Ground-state conditions that use the Hamiltonian: 7 electrons in 6 orbitals of CuCH₃⁻ with its Cu–C bond stretched to 4.05 Å

CuCH₃⁻, with its Cu–C bond stretched from 1.94 to 4.05 Å. Bond lengths in Å: C–H3, C–H5 1.10. We keep 7 electrons in 6 atom-centred combinations of ROHF/def2-SVP orbitals of the doublet, and freeze the other 32. They are 1 = sp(C→H3), 2 = s(H3), 3 = sp(C→H5), 4 = s(H5), 5 = s(Cu), 6 = sp(C).

H = Σ h_pq E_pq + ½ Σ (pq|rs)(E_pq E_rs − δ_qr E_ps), where E_pq = a_p†a_q + b_p†b_q, and a and b annihilate up and down electrons. Our bounds are for this finite model, defined by these rounded integrals, with h_pq = h_qp, (pq|rs) = (qp|rs) = (rs|pq) and all others zero. Repulsion integrals under 6 were replaced by their mean field. All energies are in millihartree.
h11 = −2587, h22 = −1973, h33 = −2587, h44 = −1972, h55 = −827, h66 = −2345, h12 = −389, h13 = −137, h14 = −70, h15 = 8, h16 = −23, h23 = −70, h24 = −42, h25 = −11, h26 = 1, h34 = −389, h35 = 8, h36 = −23, h45 = −11, h46 = 1, h56 = −10
(11|11) = 794, (11|22) = 493, (11|33) = 633, (11|44) = 370, (11|55) = 125, (11|66) = 565, (22|22) = 795, (22|33) = 370, (22|44) = 262, (22|55) = 112, (22|66) = 351, (33|33) = 794, (33|44) = 493, (33|55) = 125, (33|66) = 565, (44|44) = 795, (44|55) = 112, (44|66) = 351, (55|55) = 219, (55|66) = 137, (66|66) = 597
(12|12) = 15, (13|13) = 62, (14|14) = 6, (16|16) = 54, (23|23) = 6, (26|26) = 7, (34|34) = 15, (36|36) = 54, (46|46) = 7
(11|12) = 7, (11|13) = 26, (11|14) = 20, (11|16) = 10, (11|23) = 6, (11|34) = −20, (11|36) = −24, (11|46) = 13, (11|56) = −6, (22|12) = 26, (22|13) = 23, (22|14) = 13, (22|23) = −19, (22|24) = −7, (22|25) = −9, (22|26) = −27, (22|34) = −6, (22|36) = −21, (33|12) = −20, (33|13) = 26, (33|14) = 6, (33|16) = −24, (33|23) = 21, (33|26) = 13, (33|34) = 7, (33|36) = 10, (33|56) = −6, (44|12) = −6, (44|13) = 23, (44|14) = −19, (44|16) = −21, (44|23) = 13, (44|24) = −7, (44|34) = 26, (44|45) = −9, (44|46) = −27, (66|12) = −12, (66|13) = −8, (66|14) = 14, (66|16) = 22, (66|23) = 14, (66|26) = 14, (66|34) = −12, (66|36) = 22, (66|46) = 14
(12|13) = 6, (13|16) = −10, (13|26) = −6, (13|34) = 6, (13|36) = −10, (13|46) = −6, (14|16) = 6, (16|36) = 10, (16|46) = 6, (23|36) = 6, (26|36) = 6

We want to raise a lower bound on the energy E of the lowest doublet by using that it is an eigenstate, and not just any state. The variational 2-RDM (two-electron reduced density matrix) lower bound, or bootstrap, is a semidefinite program. Its unknowns are the one- and two-body moments (expectation values), and it minimizes ⟨H⟩ under conditions that the true state meets. The moments that it finds, the minimizer, need not be those of any state. They can be taken real, and averaged over spin rotations. For an open shell, averaging over rotations makes the program smaller but the bound weaker. They obey the sum rules ⟨N⟩ = 7, ⟨E_pq N⟩ = 7⟨E_pq⟩ and ⟨S²⟩ = ¾. The usual conditions are ⟨O†O⟩ ≥ 0 for every O that removes two electrons (the P condition), adds two (Q) or moves one (G), and each splits into a singlet and a triplet block by the spin of O. We first tried the removal and attachment conditions below on top of P, Q and G, with thresholds just under the exact ones, but together they closed under 1% of the gap. So, to give them more to do, we start with G alone. At each step we try further conditions, going on to larger ones, up to a limit, if none gains much. We shortlist them by their results, and from that list keep the cheapest that gains at least three quarters as much as the best.

For orbital 1, say, α1 = a1†a1, β1 = b1†b1, α1′ = 1 − α1, n1 = E11, m1 = 2 − n1, q1 = n1 − 1, S1 is its spin, and z1 and s1 project on zero and single occupation. A configuration lists the number of electrons in each orbital. The upper bound comes from a trial state, here the lowest doublet eigenvector, at −8685.028. Its main configurations, with their weights rounded down, are 111121 33.1%, 112021 14.0%, 201121 14.0%, 021121 9.2%, 110221 9.1%, 202021 5.3%. Numbers are computed in floating point unless they are called proved. Proved bounds are rounded outwards. Unproved energies and gains can be off by 1 in their last digit, as we round them so that they add up. Working uses the printed numbers, an expectation value given without working uses the unrounded moments, and a 0 may be a small number rounded.

If O takes the state into sectors whose energies are all at least E + Δ, then ⟨O†[H, O]⟩ ≥ Δ⟨O†O⟩. With O a combination of single annihilators (removal) or creators (attachment), this is a matrix condition on the two-body moments, as in the extended Koopmans theorem.

We need proved thresholds Δ. The trial state proves E ≤ −8685.027, and P, Q and G prove these bounds on the neighbouring sectors, all rounded outwards.
Removing an electron gives a singlet, at least −8698.316, or a triplet, at least −8691.478. So removal energies are at least −8698.316 − (−8685.027) ≥ −14.
Adding an electron gives a singlet, at least −8429.764, or a triplet, at least −8102.270. So attachment energies are at least −8429.764 − (−8685.027) ≥ 255.

Step 1. G alone gives −8718.927, which leaves a gap of 33.899. We show a few of the moments, rounded, in units of 10⁻³. We mostly pick ones that differ a lot from the trial state's, or that a test below depends on.
moment | meaning | trial state | minimizer
m5 | holes in s(Cu) | 30 | 266
q2 | excess electrons in s(H3) | −78 | −46
q6 | excess electrons in sp(C) | 22 | 261
z5 | s(Cu) empty | 0 | −91
q4m5 | excess electrons in s(H5) times holes in s(Cu) | 1 | −11
S5·S6 | spin correlation of s(Cu) and sp(C) | −1 | −129
E31² | a pair from sp(C→H3) to sp(C→H5) | −7 | −103
Against the trial state, the minimizer changes the terms of H that move no electrons by −16.50. Among the others, it saves most on moving a pair from sp(C→H3) to sp(C→H5) (−5.93), then a pair from sp(C→H5) to sp(C) (−5.79), then a pair from sp(C→H3) to sp(C) (−5.79).

The largest Δ at which each condition holds in the trial state is −2 for removal and 258 for attachment, and in the minimizer 18 and 206. That leaves out the eigenvectors of the right-hand side's matrix with eigenvalues under 0.0001.

At each step we search separately for broken removal and attachment inequalities, and reserve up to two numbered tests for them in this step, and up to one in each later step, even if other kinds of test promise more. To find the other numbered tests, we scan thousands of simple inequalities at the minimizer, and pick a few that it breaks, favouring short ones with a large estimated gain.

(1) This tests the energy of adding an electron to s(Cu), with O = a5†. We write out the commutator's largest terms, with the moments as plain numbers, and add the others last.
⟨O†[H, O]⟩ = ⟨−219 z5 + 68.5 m5q6 + 11 E65 + 62.5 q3m5 + 62.5 q1m5 + 56 q4m5 + 56 q2m5 + …⟩ = −219(−0.0906) + 68.5(0.0823) + 11(0.1422) + 62.5(0.0123) + 62.5(0.012) + 56(−0.0108) + 56(−0.0106) + 1.12 ≈ 28.48
⟨O†O⟩ = ⟨½ m5⟩ = 0.1332
With Δ = 255, ⟨O†[H, O]⟩ − Δ⟨O†O⟩ = 28.48 − 255(0.1332) ≈ −5.49, which is impossible. The trial state gives 0.92. Mixing in 5.49/6.41 ≈ 86% of the trial state would repair it, so alone it can close at most that much of the gap.

(2) X = α1 + α2 + α5′ + β5′ − 1 takes integer values, so X(X − 1) ≥ 0.
⟨½X(X − 1)⟩ = ⟨1 − α1 − α2 − α5′ − β5′ + α1α2 + α1α5′ + α1β5′ + α2α5′ + α2β5′ + α5′β5′⟩ = 1000 − 524 − 477 − 133 − 133 + 2 + 69 + 70 + 63 + 65 + (−91) = −89, which is impossible. The trial state gives 1.8.

Erdahl's T2 condition is ⟨O†O + OO†⟩ ≥ 0 for any sum O of products of a creator followed by two annihilators. The three-body terms cancel. Three sets in braces give the orbitals for each of O's three factors. Doublet or quartet limits O to that spin. We can ask that a few orbitals have a positive reduced density matrix, with only the electron numbers and spins that the other orbitals can complete. Its higher moments are new unknowns, shared with any other condition on those orbitals.
A condition's cost is its number of Lagrange multipliers: one for an equation or inequality, and r(r + 1)/2 for each spin block with r rows, which makes 2034 for P, Q and G. Its least eigenvalue is that of its matrix at the current minimizer, in the moments' units, with a row for each distinct product of operators. Its gain is the rise in the bound when we add it and solve again. A density matrix has a row for each allowed state. Higher moments are chosen to make the least eigenvalue as large as possible, even where kept conditions share them.
To search for good orbitals for a type of condition, we estimate the gains of many choices, solve with up to three of the most promising, and list the best. Other candidates may just take the orbitals of a numbered test. In all we solve with 13 conditions, and list 11.
condition | cost | least eigenvalue | gain
(2) alone | 1 | – | 14.667
(1) alone | 1 | – | 7.754
doublet T2 on {1,2,3,4}†{6}{6} | 10 | −85 | 7.972
density matrix of {1,6} | 15 | −27 | 15.435
removal energies ≥ −14 | 21 | – | 0.000
attachment energies ≥ 255 | 21 | – | 12.532
(2) for every choice of orbitals | 60 | – | 15.140
triplet P | 120 | −1.2 | 0.158
triplet Q | 120 | −1.2 | 0.019
singlet Q | 231 | −207 | 25.593
singlet P | 231 | −69 | 6.926
We keep singlet Q, and the gap falls to 8.306.

Step 2. The unit is now 10⁻⁴.
moment | meaning | trial state | minimizer
q2q6 | excess electrons in s(H3) times excess electrons in sp(C) | −1 | 0
S1·S6 | spin correlation of sp(C→H3) and sp(C) | 234 | 350
S3·S6 | spin correlation of sp(C→H5) and sp(C) | 234 | 350
E61² | a pair from sp(C→H3) to sp(C) | 9 | −250
E62² | a pair from s(H3) to sp(C) | −13 | −343

(3) An orbital that is empty or doubly occupied acts as a spin ½ (Anderson's pseudospin), which adding a pair flips. W = ¼[(n2 − 1)(n6 − 1) − (E26² + E62²)] is a product of the pseudospins of s(H3) and sp(C). It is ¼ or −¾ if neither is singly occupied, and otherwise 0. So W ≤ ¼(1 − s6).
⟨¼(1 − s6) − W⟩ = ⟨¼ − ¼ s6 − ¼ q2q6 + ½ E62²⟩ = 2500 − ¼(9544) − ¼(0) + ½(−343) = −57.5, which is impossible. The trial state gives 81. So alone it can close at most 57.5/138.5 ≈ 42% of the gap.

(4) While sp(C) holds one electron, the other orbitals have spin 0 or 1, to make ½ in all. Then S6·S = ½(S² + S6² − (S − S6)²) is ¾ or −¼. So S6·S ≤ ¾ s6.
⟨S6·S⟩ = ⟨¾ s6 + S1·S6 + S2·S6 + S3·S6 + S4·S6 + S5·S6⟩ = ¾(9544) + 350 + (−332) + 350 + (−332) + (−15) = 7179
⟨¾ s6 − S6·S⟩ = ¾(9544) − 7179 = −21, which is impossible. The trial state gives 31.

The stability condition is ⟨[O†, [H, O]]⟩ ≥ 0 for every combination O of the E_pq, which keeps N and S and so can't lower the energy.
We solve with 15 conditions, and list 11.
condition | cost | least eigenvalue | gain
(3) alone | 1 | – | 0.108
(4) for every choice of orbitals | 6 | – | 0.067
density matrix of {2,6} | 15 | −34 | 0.263
removal energies ≥ −14 | 21 | – | 0.000
doublet T2 on {1,6}†{2}{1,2} | 21 | −18 | 0.072
attachment energies ≥ 255 | 21 | – | 0.028
(3) for every choice of orbitals | 30 | – | 0.214
triplet Q | 120 | −13 | 0.407
triplet P | 120 | −17 | 0.210
singlet P | 231 | −447 | 2.450
stability condition | 666 | – | 0.000
The last addition has cut the gain of attachment energies ≥ 255 from 12.532 to 0.028. We keep singlet P, and the gap falls to 5.856.

Step 3.
moment | meaning | trial state | minimizer
S1·S6 | spin correlation of sp(C→H3) and sp(C) | 234 | 410
S3·S4 | spin correlation of sp(C→H5) and s(H5) | −4357 | −4424
S3·S6 | spin correlation of sp(C→H5) and sp(C) | 234 | 410
E31 | an electron from sp(C→H3) to sp(C→H5) | −30 | −17
E31² | a pair from sp(C→H3) to sp(C→H5) | −69 | −161

T1 is like T2, but for products of three annihilators.
(5) This tests the spins and occupations of sp(C→H5), s(H5) and sp(C) with the T1 operators u = a3a4b6, v = a1b1a3 and w = b3a4a6, writing (u,v) for ⟨u†v + vu†⟩.
(u,u) = ⟨α3α4β6 + α3′α4′β6′⟩ = ⟨1 − α3 − α4 − β6 + α3α4 + α3β6 + α4β6⟩ = 10000 − 5410 − 4605 − 5133 + 22 + 2621 + 2504 = −1, which is already impossible
(v,v) = ⟨α1β1α3 + α1′β1′α3′⟩ = ⟨1 − α1 − β1 − α3 + α1β1 + α1α3 + β1α3⟩ = 10000 − 5405 − 5405 − 5410 + 2448 + 2886 + 2822 = 1936
(w,w) = ⟨β3α4α6 + β3′α4′α6′⟩ = ⟨1 − β3 − α4 − α6 + β3α4 + β3α6 + α4α6⟩ = 10000 − 5410 − 4605 − 5133 + 2971 + 2621 + 2239 = 2683
(u,v) = ⟨a4†b6†b1a1⟩ = −114
(u,w) = ⟨−a3†b6†b3a6⟩ = 273
(v,w) = 0
For O = 14u + v − w, (O,O) = 196(−1) + 1936 + 2683 + 28(−114) − 28(273) − 2(0) = −6413, which is impossible. The trial state gives 2797.

Braces limit O to some orbitals.
We solve with 29 conditions, and list 12. From a long list like this one we also drop some at random, but never the best of all.
condition | cost | least eigenvalue | gain
(5) with any coefficients | 6 | −36 | 0.714
removal energies ≥ −14 | 21 | – | 0.000
attachment energies ≥ 255 | 21 | – | 0.025
T1 on {3}{1,4}{1,6} | 34 | −53 | 0.891
T1 on {1,2,6} | 37 | −45 | 0.718
T2 on {1,2,6}†{6}{1,2} | 99 | −53 | 0.950
triplet P | 120 | −14 | 0.433
triplet Q | 120 | −12 | 0.372
doublet T2 on {3,4,6}†{6}{3,4,6} | 120 | −56 | 0.669
T1 on {1,3,4,6} | 220 | −58 | 1.267
density matrices of {1,2,6}, {2,3,4} and {3,4,6} | 312 | −4.9 | 2.724
quartet T2 on {1,2,3,4,6}†{1,3,4}{2,3,4} | 465 | −26 | 1.336
The last addition has raised the gain of triplet P from 0.210 to 0.433. We keep the density matrices of {1,2,6}, {2,3,4} and {3,4,6}, and the gap falls to 3.132.

Step 4.
moment | meaning | trial state | minimizer
m5 | holes in s(Cu) | 303 | 368
q6 | excess electrons in sp(C) | 223 | 314
s6 | sp(C) singly occupied | 9652 | 9552
E63 | an electron from sp(C→H5) to sp(C) | 483 | 537
E41E32 | electrons from sp(C→H3) to s(H5) and from s(H3) to sp(C→H5) | 96 | 188
Against the trial state, the minimizer changes the terms of H that move no electrons by −2.11. Among the others, it saves most on moving an electron from sp(C→H5) to sp(C) (−0.59), then an electron from sp(C→H3) to sp(C→H5) (−0.47), then an electron from sp(C→H3) to sp(C) (−0.46).

(6) This tests the energy of adding an electron to s(H3), s(H5) and s(Cu), with O = a2† + a4† + 20 a5†.
⟨O†[H, O]⟩ = ⟨27400 m5q6 + 4660 E65 − 552 + 5386.5 E45 + 5396.5 E25 + 304 s2 + 304 s4 + …⟩ = 27400(0.0346) + 4660(0.1736) − 552 + 5386.5(0.0383) + 5396.5(0.0362) + 304(0.5904) + 304(0.59) + (−266.19) ≈ 1699.32
⟨O†O⟩ = ⟨1 − ½ q2 − ½ q4 + 200 m5 − E42 − 20 E25 − 20 E45⟩ = 6.9415
With Δ = 255, ⟨O†[H, O]⟩ − Δ⟨O†O⟩ = 1699.32 − 255(6.9415) ≈ −70.76, which is impossible. The trial state gives 47.81. So alone it can close at most 70.76/118.57 ≈ 60% of the gap.

(7) This tests the amplitude for moving two electrons from sp(C→H3) and s(H3) to sp(C→H5) and s(H5) with the T1 operators u = a1a2a6, v = a3a4a6 and w = a1a5a6.
(u,u) = ⟨α1α2α6 + α1′α2′α6′⟩ = ⟨1 − α1 − α2 − α6 + α1α2 + α1α6 + α2α6⟩ = 1
(v,v) = ⟨α3α4α6 + α3′α4′α6′⟩ = ⟨1 − α3 − α4 − α6 + α3α4 + α3α6 + α4α6⟩ = 1
(w,w) = ⟨α1α5α6 + α1′α5′α6′⟩ = ⟨α5′ − α1α5′ + α1α6 − α5′α6⟩ = 2760
(u,v) = ⟨a3†a4†a2a1⟩ = −11
(u,w) = ⟨−a2†a5 + a2†a5α1 + a2†a5α6⟩ = 123
(v,w) = ⟨a3†a4†a5a1⟩ = 1
For O = 20u + 15v − w, (O,O) = 400(1) + 225(1) + 2760 + 600(−11) − 40(123) − 30(1) = −8165, which is impossible. The trial state gives 1887.

T2′ extends T2 by letting each of its two squares add its own single annihilators, on any of the same orbitals, to O.
We solve with 23 conditions, and list 12.
condition | cost | least eigenvalue | gain
(6) alone | 1 | – | 0.028
(7) with any coefficients | 6 | −13 | 0.395
removal energies ≥ −14 | 21 | – | 0.000
attachment energies ≥ 255 | 21 | – | 0.079
T1 on {6}{1,3}{2,4,5} | 99 | −33 | 0.593
triplet Q | 120 | −12 | 0.164
triplet P | 120 | −11 | 0.222
doublet T2 on {3,4,5,6}†{2}{1,2,5,6} | 406 | −21 | 0.391
quartet T2 on {1,2,3,4,6}†{1,3,4}{2,3,4} | 465 | −17 | 0.228
density matrix of {1,2,3,4} | 846 | −0.90 | 1.331
T1 on {1,2,3,4,6} | 875 | −40 | 1.187
T2′ on {2,3,4,6}†{2}{1,2,5,6} | 898 | −22 | 0.471
The last addition has raised the gain of attachment energies ≥ 255 from 0.025 to 0.079. We keep the density matrix of {1,2,3,4}, and the gap falls to 1.801.

Step 5.
moment | meaning | trial state | minimizer
q6 | excess electrons in sp(C) | 223 | 284
s6 | sp(C) singly occupied | 9652 | 9591
S2·S6 | spin correlation of s(H3) and sp(C) | −244 | −274
E32 | an electron from s(H3) to sp(C→H5) | 0 | 15
E41 | an electron from sp(C→H3) to s(H5) | 13 | 30

We solve with 15 conditions, and list 10.
condition | cost | least eigenvalue | gain
removal energies ≥ −14 | 21 | – | 0.000
attachment energies ≥ 255 | 21 | – | 0.071
density matrix of {1,2,5} | 104 | −0.18 | 0.009
triplet P | 120 | 0.08 | 0.000
triplet Q | 120 | −3.2 | 0.012
T1 on {1,2,3,4,6} | 875 | −22 | 0.326
doublet T2 on {1,2,3,4,5,6}†{1,2}{3,4} | 1176 | −12 | 0.156
all of T1 | 2695 | −26 | 1.284
doublet T2 on {1,3,4}†{1,2,3,4,6}{1,2,3,4,6} | 2850 | −12 | 0.118
T2 on {1,2,3,4,6}†{1,2,3}{1,3,6} | 2950 | −12 | 0.055
We keep all of T1, and the gap falls to 0.517.

How much does the threshold matter? The least attachment energy, from the sectors' lowest eigenvalues, is 256.5. We impose the attachment condition with several thresholds, valid or not.
Δ | bound at the start | with our other additions
55 | −8718.927 | −8685.545
255 | −8706.395 | −8685.531
263 | −8705.457 | −8685.503
308 | −8702.840 | −8681.736
358 | −8678.846 | −8642.653
From Δ = 308 on, a result lies above the trial state's −8685.028. So a threshold that is only guessed can give a false bound.

Our five additions cost 4315. Leaving out each addition in turn would lose 0.733, 0.000, 0.024, 0.186 and 1.284. So singlet P could now be dropped. For comparison, P, Q and G leave 5.350 alone, or 0.054 with all of T2′.

For the member of the multiplet with Sz = S, which S₊ annihilates, instead of the average over rotations, P, Q and G alone would cost 5772 and leave an energy gap of 1.695.

For the conditions that we kept, the Lagrange multipliers write H as a constant plus terms with nonnegative expectation values (a sum-of-squares certificate, too long to print). Rounding them and the trial state, checking in exact arithmetic and rounding the result outwards proves −8685.546 ≤ E ≤ −8685.027.
Evaluating the certificate in the trial state shows where the remaining gap is, rounded so as to add up: 0.136 in G, 0.014 in singlet Q, 0.061 in the density matrices of {1,2,6}, {2,3,4} and {3,4,6}, 0.041 in the density matrix of {1,2,3,4} and 0.265 in all of T1. The other condition has under 0.001.